Two-electron density-matrix bounds for nitrosamine (H₂NNO), (10e, 9o)

The model geometry is planar Cs, with these bond lengths in Å: N1–N2 1.32; N2–O 1.20; N1–H1 1.02; N1–H2 1.01. Angles: O–N2–N1 115°, H1–N1–N2 120°, H2–N1–N2 118°. Dihedral: H1–N1–N2–O 0°. H is the Coulomb Hamiltonian of 10 electrons in the 9 natural orbitals of a ¹A′ CASSCF/def2-SVP solution, with 7 inner orbitals (7 a′) kept full. This finite model is defined by its integrals in double precision, and its lower bounds say nothing about the continuum.

Orbitals (Cs labels; main atomic weights):
1 (a′): σ(N–N, N–H); N1 2s 58%, H2 1s 14%
2 (a″): π(N1–N2); N1 2p 65%, N2 2p 31%
3 (a′): σ(N–H); N1 2p 61%, H2 1s 20%
4 (a′): σ(N1–N2); N1 2p 49%, N2 2p 36%
5 (a″): mixed π; O 2p 64%, N1 2p 20%
6 (a″): π*(N1–N2, N2–O); N2 2p 52%, O 2p 30%
7 (a′): σ*(N1–N2); N2 2p 36%, N1 2p 26%, N1 2s 18%
8 (a′): σ*(N1–H1); H1 1s 52%, N1 2p 21%
9 (a′): σ*(N1–H2); H2 1s 53%, N1 2p 28%

The determinant Φ with occupations |222220000⟩ lies at −184.6790 hartree. E is H's lowest singlet eigenvalue, in millihartree (mEh) from there, and −E will be called the correlation energy. How closely does each positivity condition bound E, and what does it forbid?

Energy bounds are rounded outwards (lower ones down, upper ones up). The gaps and percentages that follow come from the printed numbers, and are rounded down where marked ≥.

⟨H⟩ is linear in the one- and two-electron density matrices (the moments), so its minimum under conditions that every state obeys is a lower bound, here certified in interval arithmetic. The minimizing moments are called the optimum. With annihilators a, occupations n = a†a and their total N, ⟨B†B⟩ ≥ 0 for any linear combination B of monomials aa (D), a†a† (Q) or a†a (G). For aaa (T1) or a†aa (T2), the three-electron terms cancel in ⟨B†B + BB†⟩ ≥ 0. The moments are spin-invariant, and obey the sum rules ⟨X(N − 10)⟩ = ⟨XS_z⟩ = 0 for X = 1 or a†a. So the 10 electrons form 15 singlet and 30 triplet pairs, and the 8 holes 10 and 18. The 918 distinct moments fill blocks of these sizes.
operators | A′ | A″
D, Q, spin 0 | 27 | 18
D, Q, spin 1 | 18 | 18
G, spin 0 | 45 | 36
G, spin 1 | 45 | 36
T1, spin 1/2 | 124 | 116
T1, spin 3/2 | 38 | 46
T2, spin 1/2 | 378 | 351
T2, spin 3/2 | 162 | 162

H couples Φ by V = 163 mEh to a function with occupations |222202000⟩ that lies Δ = 815 above it, so those two alone reach about Δ/2 − √(V² + Δ²/4) = −31. Full CI (2,688 ¹A′ functions) gives a state Ψ with the leading weights |222220000⟩ 0.927, |222202000⟩ 0.030, |212121100⟩ 0.0074, |222020200⟩ 0.0044, |202222000⟩ 0.0037, |220220002⟩ 0.0033 and occupations 1.985, 1.979, 1.978, 1.972, 1.935, 0.085, 0.026, 0.020, 0.020. Ψ proves E ≤ −129.660 and is numerically exact, so a lower bound's gap to that is its own slack. Among cheaper upper bounds, CISD (123 functions) gives −121.2, CISDT (545 functions) gives −123.5 and CISDTQ (1,401 functions) gives −129.40.

In the ladder, Pauli caps each spin orbital at one electron. An eigenvalue is the least value of a condition's mean square over B with coefficients of norm 1, and the last column has those below −10⁻⁵ of the next two conditions, at each optimum.
conditions | E ≥ | gap | gap over −E | seconds | eigenvalues
D | −7151 | 7021.34 | 5415% | 0.3 | Q −3.9, G −20
D+Pauli | −5425 | 5295.34 | 4084% | 0.3 | Q −1.0, G −6.9
DQ | −837 | 707.34 | 546% | 0.3 | G −1.6, T1 −0.33
DG | −163.0 | 33.34 | 26% | 0.5 | Q −0.057, T1 −0.055
DQG | −147.13 | 17.47 | 13% | 0.5 | T1 −0.0076, T2 −0.013
DQG+T1 | −135.43 | 5.77 | 4.5% | 1.3 | T2 −0.0029
DQG+T2 | −130.145 | 0.485 | 0.37% | 11 | T1 −0.00003
DQG+T1+T2 | −130.144 | 0.484 | 0.37% | 12 | –

D alone lets orbital 1 [σ(N–N, N–H)] hold 3.58 electrons, and Pauli closes 25% of the D gap.

The D+Pauli optimum violates Q, for example on orbitals 1 [σ(N–N, N–H)] and 4 [σ(N1–N2)]. Take B₁ = a†₄↑a†₄↓ and B₂ = a†₁↑a†₁↓.
rounded mean of | Ψ | D+Pauli
B₁†B₁ = (1−n₄↑)(1−n₄↓) = 1 − n₄↑ − n₄↓ + n₄↑n₄↓ | 0.006 | 0.622
B₂†B₂ = (1−n₁↑)(1−n₁↓) = 1 − n₁↑ − n₁↓ + n₁↑n₁↓ | 0.002 | 0.573
B₁†B₂ = a₄↓a₄↑a†₁↑a†₁↓ = a†₁↑a†₁↓a₄↓a₄↑ | 0.002 | −1.499
In the last column the cross term's size exceeds the Cauchy–Schwarz limit √(0.622×0.573) = 0.597. For B = B₁ + B₂, ⟨B†B⟩ = 0.622 + 0.573 − 2×1.499 = −1.803, against 0.012 in Ψ. In all, Q closes 87% of the D+Pauli gap. Imposing this 2×2 block alone gives E ≥ −5287, or 3.0% of the gain from Q. All of Q on these 2 orbitals gives E ≥ −5108, or 6.9% of that gain.

The DQ optimum violates G, for example on orbitals 2 [π(N1–N2)], 6 [π*(N1–N2, N2–O)] and 8 [σ*(N1–H1)]. Take B₁ = a†₂↑a₈↓ and B₂ = a†₆↑a₈↓.
rounded mean of | Ψ | DQ
B₁†B₁ = (1−n₂↑)n₈↓ = n₈↓ − n₂↑n₈↓ | 0.001 | 0.099
B₂†B₂ = (1−n₆↑)n₈↓ = n₈↓ − n₆↑n₈↓ | 0.009 | −0.024
B₁†B₂ = −n₈↓a†₆↑a₂↑ | 0.000 | 0.136
The last column's −0.024 for B₂ is already impossible, and the cross term makes it worse. For B = B₁ − B₂, ⟨B†B⟩ = 0.099 − 0.024 − 2×0.136 = −0.197, against 0.010 in Ψ. In all, G closes 98% of the DQ gap. Imposing this 2×2 block alone gives E ≥ −835, or 0.3% of the gain from G. All of G on these 3 orbitals gives E ≥ −826, or 1.6% of that gain.

The DG optimum violates Q, for example on orbitals 2 [π(N1–N2)], 5 [mixed π] and 6 [π*(N1–N2, N2–O)]. Take B₁ = a†₆↑a†₆↓, B₂ = a†₅↑a†₅↓ and B₃ = a†₂↑a†₂↓.
rounded mean of | Ψ | DG
B₁†B₁ = (1−n₆↑)(1−n₆↓) = 1 − n₆↑ − n₆↓ + n₆↑n₆↓ | 0.951 | 0.936
B₂†B₂ = (1−n₅↑)(1−n₅↓) = 1 − n₅↑ − n₅↓ + n₅↑n₅↓ | 0.031 | 0.031
B₃†B₃ = (1−n₂↑)(1−n₂↓) = 1 − n₂↑ − n₂↓ + n₂↑n₂↓ | 0.004 | 0.008
B₁†B₂ = a₆↓a₆↑a†₅↑a†₅↓ = a†₅↑a†₅↓a₆↓a₆↑ | −0.171 | −0.194
B₁†B₃ = a₆↓a₆↑a†₂↑a†₂↓ = a†₂↑a†₂↓a₆↓a₆↑ | −0.060 | −0.119
B₂†B₃ = a₅↓a₅↑a†₂↑a†₂↓ = a†₂↑a†₂↓a₅↓a₅↑ | 0.011 | −0.005
For B = B₁ + 2B₂ + 2B₃, the last column gives ⟨B†B⟩ = 0.936 + 4×0.031 + 4×0.008 − 4×0.194 − 4×0.119 − 8×0.005 = −0.200, against 0.255 in Ψ. In all, Q closes 48% of the DG gap. Imposing this 3×3 block alone gives E ≥ −159.7, or 21% of the gain from Q. All of Q on these 3 orbitals gives E ≥ −156.2, or 43% of that gain.

The DQG optimum violates T1, for example on orbitals 2 [π(N1–N2)], 5 [mixed π] and 6 [π*(N1–N2, N2–O)]. Take B₁ = a₅↓a₅↑a₂↑ and B₂ = a₆↓a₆↑a₂↑ (braces are anticommutators).
rounded mean of | Ψ | DQG
{B₁†, B₁} = n₂↑n₅↑n₅↓ + (1−n₂↑)(1−n₅↑)(1−n₅↓) = 1 − n₂↑ − n₅↑ − n₅↓ + n₂↑n₅↑ + n₂↑n₅↓ + n₅↑n₅↓ | 0.9557 | 0.9524
{B₂†, B₂} = n₂↑n₆↑n₆↓ + (1−n₂↑)(1−n₆↑)(1−n₆↓) | 0.0319 | 0.0316
{B₁†, B₂} = [n₂↑ + (1−n₂↑)]a†₅↑a†₅↓a₆↓a₆↑ = a†₅↑a†₅↓a₆↓a₆↑ | −0.1709 | −0.1772
In the last column the cross term's size exceeds the Cauchy–Schwarz limit √(0.9524×0.0316) = 0.1735. For B = B₁ + 5B₂, ⟨B†B + BB†⟩ = 0.9524 + 25×0.0316 − 10×0.1772 = −0.0296, against 0.0442 in Ψ. In all, T1 closes 67% of the DQG gap. Imposing this 2×2 block alone gives E ≥ −147.09, or 0.3% of the gain from T1. All of T1 on these 3 orbitals gives E ≥ −146.77, or 3.1% of that gain.

The DQG optimum violates T2, for example on orbitals 3 [σ(N–H)], 6 [π*(N1–N2, N2–O)] and 9 [σ*(N1–H2)]. For B = a†₆↓a₉↑a₃↑, {B†, B} = n₃↑(1−n₆↓)n₉↑ + (1−n₃↑)n₆↓(1−n₉↑) = n₆↓ − n₃↑n₆↓ + n₃↑n₉↑ − n₆↓n₉↑ has the mean 0.003 in Ψ, but −0.002 in that optimum. In all, T2 closes 97% of the DQG gap. Imposing this inequality alone gives E ≥ −147.10, or 0.2% of the gain from T2. All of T2 on these 3 orbitals gives E ≥ −147.09, or 0.2% of that gain.

The DQG+T1 optimum violates T2, for example on orbitals 2 [π(N1–N2)], 5 [mixed π] and 6 [π*(N1–N2, N2–O)]. Take B₁ = a†₆↓a₅↑a₂↑, B₂ = a†₅↓a₆↑a₂↑, B₃ = a†₂↓a₅↑a₂↑ and B₄ = a†₅↓a₅↑a₂↑.
rounded mean of | Ψ | DQG+T1
{B₁†, B₁} = n₂↑n₅↑(1−n₆↓) + (1−n₂↑)(1−n₅↑)n₆↓ = n₆↓ + n₂↑n₅↑ − n₂↑n₆↓ − n₅↑n₆↓ | 0.95085 | 0.94929
{B₂†, B₂} = n₂↑(1−n₅↓)n₆↑ + (1−n₂↑)n₅↓(1−n₆↑) | 0.03190 | 0.03244
{B₃†, B₃} = n₂↑(1−n₂↓)n₅↑ + (1−n₂↑)n₂↓(1−n₅↑) | 0.00540 | 0.00535
{B₄†, B₄} = n₂↑n₅↑(1−n₅↓) + (1−n₂↑)(1−n₅↑)n₅↓ | 0.00127 | 0.00092
{B₁†, B₂} = −[n₂↑ + (1−n₂↑)]a†₅↑a†₅↓a₆↓a₆↑ = −a†₅↑a†₅↓a₆↓a₆↑ | 0.17087 | 0.17346
{B₁†, B₃} = −[n₂↑n₅↑ − (1−n₂↑)(1−n₅↑)]a†₂↓a₆↓ = (1 − n₂↑ − n₅↑)a†₂↓a₆↓ | 0.00113 | 0.00252
{B₁†, B₄} = −[n₂↑n₅↑ − (1−n₂↑)(1−n₅↑)]a†₅↓a₆↓ = (1 − n₂↑ − n₅↑)a†₅↓a₆↓ | 0.00125 | 0.00178
{B₂†, B₃} = [n₂↑ + (1−n₂↑)]a†₂↓a†₆↑a₅↓a₅↑ = a†₂↓a†₆↑a₅↓a₅↑ | 0.00030 | 0.00088
{B₂†, B₄} = [n₂↑(1−n₅↓) − (1−n₂↑)n₅↓]a†₆↑a₅↑ = (n₂↑ − n₅↓)a†₆↑a₅↑ | 0.00003 | −0.00001
{B₃†, B₄} = −[n₂↑n₅↑ − (1−n₂↑)(1−n₅↑)]a†₅↓a₂↓ = (1 − n₂↑ − n₅↑)a†₅↓a₂↓ | 0.00198 | 0.00211
For B = B₁ − 5B₂ + 4B₃ − 9B₄, the last column gives ⟨B†B + BB†⟩ = 0.94929 + 25×0.03244 + 16×0.00535 + 81×0.00092 − 10×0.17346 + 8×0.00252 − 18×0.00178 − 40×0.00088 − 90×0.00001 − 72×0.00211 = −0.01409, against 0.06360 in Ψ. In all, T2 closes 92% of the DQG+T1 gap. Imposing this 4×4 block alone gains next to nothing. All of T2 on these 3 orbitals gains next to nothing.

The optima's moments, here and above, are uncertified. In this selection, n with no arrow counts both spins, and S is an orbital's spin.
rounded mean of | Ψ | DQG+T1+T2 | DQG+T1 | DQG | DQ
n₁ | 1.985 | 1.984 | 1.984 | 1.979 | 1.821
n₂ | 1.979 | 1.979 | 1.977 | 1.972 | 1.662
n₃ | 1.978 | 1.978 | 1.976 | 1.974 | 1.721
n₄ | 1.972 | 1.972 | 1.970 | 1.969 | 1.715
n₅ | 1.935 | 1.934 | 1.932 | 1.928 | 1.337
n₆ | 0.085 | 0.085 | 0.088 | 0.096 | 0.631
n₇ | 0.026 | 0.027 | 0.029 | 0.030 | 0.335
n₈ | 0.020 | 0.021 | 0.023 | 0.026 | 0.449
n₉ | 0.020 | 0.020 | 0.022 | 0.025 | 0.328
a†₆↑a†₆↓a₅↓a₅↑ | −0.171 | −0.171 | −0.173 | −0.177 | −0.178
a†₇↑a†₇↓a₄↓a₄↑ | −0.068 | −0.068 | −0.070 | −0.076 | −0.165
a†₆↑a†₆↓a₂↓a₂↑ | −0.060 | −0.060 | −0.063 | −0.066 | −0.179
S₂·S₆ | −0.007 | −0.007 | −0.007 | −0.008 | −0.082

So −130.144 ≤ E ≤ −129.660. CISD provably holds at least 121.2/147.13 ≥ 82.3% of the correlation energy by DQG, and 121.2/130.144 ≥ 93.1% by DQG+T1+T2.